H at 1.5 bohr from a hard wall: finding a lower bound with a short, complete proof

An electron is kept in z > 0 by a hard wall, and is at distance b from a nucleus B of charge 1, fixed on the z axis at z = 1.5. Its distance from B's mirror image A is a. E is the ground-state energy. In atomic units
  H = −∇²/2 + V, with V = −1/b.
A large variational calculation gives a computed E, which guides the searches but is not used in the proofs. The task is to prove a lower bound without a basis set, and to find an upper bound.

The configurations are 0 ≤ a − b ≤ 3 ≤ a + b. Let c = (a² + b² − 9)/(2ab), the cosine of the angle between the directions to A and B. The lowest state is unique and has no nodes, so it is a function of a and b. With Δ = ∇²,
  |∇a|² = 1, |∇b|² = 1, ∇a·∇b = c, Δa = 2/a, Δb = 2/b.

The local energy of φ = exp(−S) is
  W = Hφ/φ = V + ΔS/2 − |∇S|²/2.
For any state ψ of this form, integration by parts gives ⟨ψ|H − W|ψ⟩ = ∫|∇ψ − ψ∇φ/φ|²/2 ≥ 0, so E ≥ inf W (Barta's inequality). Here S must be finite inside the region. It may have cusps, but no kink across a surface, which would add a delta function to W. To be checked by hand, the proof must be short, so allow at most 45 terms in the numerator of W minus a constant, as one fraction in a and b. Limits are for ε → 0⁺. Proved bounds are rounded outwards, the window comes from the printed bounds, and its percentage is rounded up.

A beam search adds simple terms to S one at a time, within that limit, with constants sized from the variational calculation. At each step it keeps up to three forms of S, judged by their gap to the computed E and the length of the numerator, and in all it tries about 70. The steps below retrace the start of the winning form, and show in hindsight that all but the last fall short of the final bound. Each new term is compared with others that are picked afterwards, from those that do clearly worse, or from the best few of those that are too long for the search.

Start with S = αb + βa + γ ln(a² − b²), for which
  W = β/a + (α − 1)/b − 2γa²/(a² − b²)² − 2γb²/(a² − b²)² + 4γabc/(a² − b²)² − (β + 2γa/(a² − b²))²/2 − (α − 2γb/(a² − b²))²/2 − c(α − 2γb/(a² − b²))(β + 2γa/(a² − b²)).
A search over simple configurations finds a few that bound inf W from above.
  At a = 3 + ε, b = ε (at B), εW tends to C₁ = α − 1, which must not be negative.
  At a = 1/ε + 3, b = 1/ε (far away, on the axis), W tends to W₁ = −α²/2 − αβ − β²/2.
  At a = 2, b = 1 (between A and B), W is W₂ = −α²/2 + αβ + 2αγ − β²/2 − 2βγ − 2γ² + α + β/2 − 2γ − 1.
So inf W ≤ 2W₁/3 + W₂/3 + C₁/2 = −α²/2 − αβ/3 + 2αγ/3 − β²/2 − 2βγ/3 − 2γ²/3 + 5α/6 + β/6 − 2γ/3 − 5/6 = −23/48 − (6α + 2β − 4γ − 5)²/72 − (8β + 8γ + 1)²/144. Whatever the coefficients, that is at most −0.479.

Some candidates for a term δf, with all the coefficients optimized (computed):
  f | terms in the numerator | best δ | inf W
  ln(a + b) | 23 | 0.60 | −0.439
  a²/(10 + a²) | 78 | 0.61 | −0.494
  a²/(2 + a) | 51 | −0.68 | −0.493
  ln(2 + a) | 37 | 0.93 | −0.494
  ln(a² + b²) | 37 | 0.098 | −0.493
The winning form has f = ln(a + b), for which Δf = 2/(a(a + b)) + 2/(b(a + b)) − 2(1 + c)/(a + b)², so that S = αb + βa + γ ln(a² − b²) + δ ln(a + b).
The winning form has one more term, (a − b)², which raises inf W to about −0.4156 (computed). But no short proof is found beyond this step, so stop here.
This step's optimum has α ≈ 0.800, β ≈ 0.128, γ ≈ −0.621 and δ ≈ 0.599. To leave room to round the coefficients, aim for E ≥ −0.44. No short proof of that is found, so settle for E ≥ −0.45. The best bound proved along the way is E ≥ −0.42, with S = 3b/5 + 3a/10 − 22 ln(a² − b²)/25 + 43 ln(a + b)/50 − (a − b)²/50, but its proof is not short enough to check by hand.

Round the coefficients to fractions one at a time, optimizing the rest again. Repeat with larger denominators, and keep the shortest proof found. With S = 19b/24 + a/8 − 5 ln(a² − b²)/8 + 5 ln(a + b)/8,
  ∂S/∂a = 1/8 + 5/(8(a + b)) − 5a/(4(a² − b²)) = −(5 − a + b)/(8(a − b))
  ∂S/∂b = 19/24 + 5/(8(a + b)) + 5b/(4(a² − b²)) = (15 + 19a − 19b)/(24(a − b))
  ΔS = 1/(4a) + 19/(12b) + 5/(4a(a + b)) + 5/(4b(a + b)) − 5(1 + c)/(4(a + b)²) + 5a²/(2(a² − b²)²) + 5b²/(2(a² − b²)²) − 5abc/(a² − b²)²
Multiply W + 0.45 by D = 5760ab(a − b)², which is positive, one part at a time:
  D(V + 0.45) = −5760a³ + 11520a²b − 5760ab² + 2592a³b − 5184a²b² + 2592ab³
  DΔS/2 = 16200 + 1800a² − 3600ab + 1800b² + 4560a³ − 8400a²b + 3120ab² + 720b³
  D|∇S|²/2 = 45ab(5 − a + b)² − 15(15 + 19a − 19b)(5 − a + b)(−9 + a² + b²) + 5ab(15 + 19a − 19b)²
    = 10125 + 10800a − 10800b − 3690a² + 7380ab − 3690b² − 1200a³ + 3600a²b − 3600ab² + 1200b³ + 285a⁴ + 1280a³b − 3130a²b² + 1280ab³ + 285b⁴
  N = D(W + 0.45) = 6075 − 10800a + 10800b + 5490a² − 10980ab + 5490b² − 480a²b + 960ab² − 480b³ − 285a⁴ + 1312a³b − 2054a²b² + 1312ab³ − 285b⁴
Put a = 3/2 + 3v/2 + w and b = 3/2 − 3v/2 + w, with 0 ≤ v ≤ 1 and w ≥ 0. Then
  N = 6075 − 32400v + 46413v² + 6480v³ + 324v²w − 26568v⁴ + 1548v²w² = 11988(1 − 3v)²(1 − v²)/5 + 1416(1 − v)(2 − 5v)²/5 + 1299(1 − v²)(2 − 5v)²/5 + 7527(1 − v)⁴/5 + 324v²w + 1548v²w²
In the final forms, every term is a product of squares and of factors that are nonnegative in the allowed ranges, so W ≥ −0.45 everywhere, and E ≥ −0.45.

For an upper bound, try ψ = P exp(−S), with S = α(a + b) and P equal to (a² − b²) times a polynomial. With the parameters optimized (computed), a constant polynomial gives −0.3916.
For one more term in it, 13 candidates are tried. The best, and a few of those that do clearly worse, would give:
  a: −0.4029
  a⁴: −0.4090
  b²: −0.3924
Keep a⁴.

Take S = 6(a + b)/7 and P = (230 + a⁴)(a² − b²). By the variational principle E ≤ ⟨WP² + |∇P|²/2⟩/⟨P²⟩, where ⟨X⟩ is the mean of X with weight exp(−2S). Here
  W = V + ΔS/2 − |∇S|²/2 = 6/(7a) − 1/(7b) − 36(1 + c)/49
  P² = 52900a⁴ − 105800a²b² + 52900b⁴ + 460a⁸ − 920a⁶b² + 460a⁴b⁴ + a¹² − 2a¹⁰b² + a⁸b⁴
  |∇P|²/2 = 105800a² + 105800b² − 211600abc + 2760a⁶ − 920a⁴b² − 3680a⁵bc + 1840a³b³c + 18a¹⁰ − 22a⁸b² + 8a⁶b⁴ − 12a⁹bc + 8a⁷b³c
Put a = 1.5(λ + μ) and b = 1.5(λ − μ). The volume element is proportional to λ² − μ², with μ from 0 to 1 and λ from 1 to ∞. Every integrand is then a polynomial times exp(−kλ), and the integrals Aₙ of λⁿ exp(−kλ) obey Aₙ = A₀ + nAₙ₋₁/k.
With the exact means, ⟨P²⟩ ≈ 5730100 and ⟨WP² + |∇P|²/2⟩ ≈ −2340600, which proves E ≤ −0.4084.

Together, −0.45 ≤ E ≤ −0.4084, a window of 0.0416. The continuum starts at 0, so the state is bound, and the window is at most 11% of its binding energy.